Valence bonds for a Heisenberg magnet on an open chain of five sites

Site i has spin sᵢ and spin vector Sᵢ (ħ = 1). Enclose the lowest level E₀ of total spin 1/2, for
  (a) H = S₁·S₂ + 5S₂·S₃ + 5S₃·S₄ + S₄·S₅, with all spins 1/2
  (b) H = 2S₁·S₂ + 3S₂·S₃ + 3S₃·S₄ + 2S₄·S₅, with all spins 1/2
  (c) H = −S₁·S₂ + 2S₂·S₃ + 2S₃·S₄ − S₄·S₅, with all spins 1/2

Bounds, including those on percentages, are rounded outwards (lower ones down, upper ones up). Percentages come from the rounded numbers as printed.

(a) Let (i j) be the singlet ↑ᵢ↓ⱼ − ↓ᵢ↑ⱼ, and let the unpaired spin point up. A basis is a = (1 2)(3 4), b = (2 3)(4 5), c = (1 2)(4 5), d = (1 4)(2 3), e = (2 5)(3 4). The operator Tᵢⱼ = ½ − 2Sᵢ·Sⱼ is 1 minus the swap, and crossed bonds reduce by (1 3)(2 4) = (1 2)(3 4) + (1 4)(2 3) and (1 3)↑₂ = (1 2)↑₃ + (2 3)↑₁. It turns a, b, c, d, e into
  T₁₂: 2a, −c, 2c, −a, −a
  T₂₃: −d, 2b, −b, 2d, −b
  T₃₄: 2a, −e, −a, −a, 2e
  T₄₅: −c, 2b, 2c, −b, −b
Here H = 3 + K/2 with K = −T₁₂ − 5T₂₃ − 5T₃₄ − T₄₅, and
  Ka = −12a + c + 5d
  Kb = −12b + c + 5e
  Kc = 5a + 5b − 4c
  Kd = 6a + b − 10d
  Ke = a + 6b − 10e

The characteristic polynomial is x⁵ + 48x⁴ + 830x³ + 6296x² + 20765x + 22800 = (x² + 22x + 95)(x³ + 26x² + 163x + 240). At x = −17.45 − u, x³ + 26x² + 163x + 240 is −(u³ + 26.35u² + 169.1075u + 0.853…), which has no zero for u ≥ 0, and at x = −17.44 it has the other sign, about 0.83. The factor x² + 22x + 95 first vanishes at −11 − √26 ≈ −16.10. So the lowest root lies between −17.45 and −17.44. Hence −5.725 ≤ E₀ ≤ −5.72. The best single pairing, (1 2)(3 4), has −9/2, so resonance supplies between 21% and 22% of E₀.

(b) Here H = 5/2 + K/2 with K = −2T₁₂ − 3T₂₃ − 3T₃₄ − 2T₄₅, and
  Ka = −10a + 2c + 3d
  Kb = −10b + 2c + 3e
  Kc = 3a + 3b − 8c
  Kd = 5a + 2b − 6d
  Ke = 2a + 5b − 6e

The characteristic polynomial is x⁵ + 40x⁴ + 590x³ + 3944x² + 11745x + 12240 = (x² + 16x + 51)(x³ + 24x² + 155x + 240). At x = −14.39 − u, x³ + 24x² + 155x + 240 is −(u³ + 19.17u² + 85.4963u + 0.487…), and at x = −14.38 it is about 0.37. The factor x² + 16x + 51 first vanishes at −8 − √13 ≈ −11.61. So the lowest root lies between −14.39 and −14.38. Hence −4.695 ≤ E₀ ≤ −4.69. The best single pairing, (1 2)(3 4), has −15/4, so resonance supplies between 20% and 21% of E₀.

(c) Here H = 1/2 + K/2 with K = T₁₂ − 2T₂₃ − 2T₃₄ + T₄₅, and
  Ka = −2a − c + 2d
  Kb = −2b − c + 2e
  Kc = 2a + 2b + 4c
  Kd = a − b − 4d
  Ke = −a + b − 4e

The characteristic polynomial is x⁵ + 8x⁴ + 4x³ − 80x² − 144x − 64 = (x + 4)(x² − 2x − 4)(x² + 6x + 4). The factor x² + 6x + 4 first vanishes at −3 − √5 ≈ −5.24 and x² − 2x − 4 first vanishes at 1 − √5 ≈ −1.24. The lowest root is −3 − √5 ≈ −5.2361. Hence E₀ = −1 − √5/2 ≈ −2.1180. The best single pairing, (1 4)(2 3), has −3/2, so resonance supplies about 29% of E₀.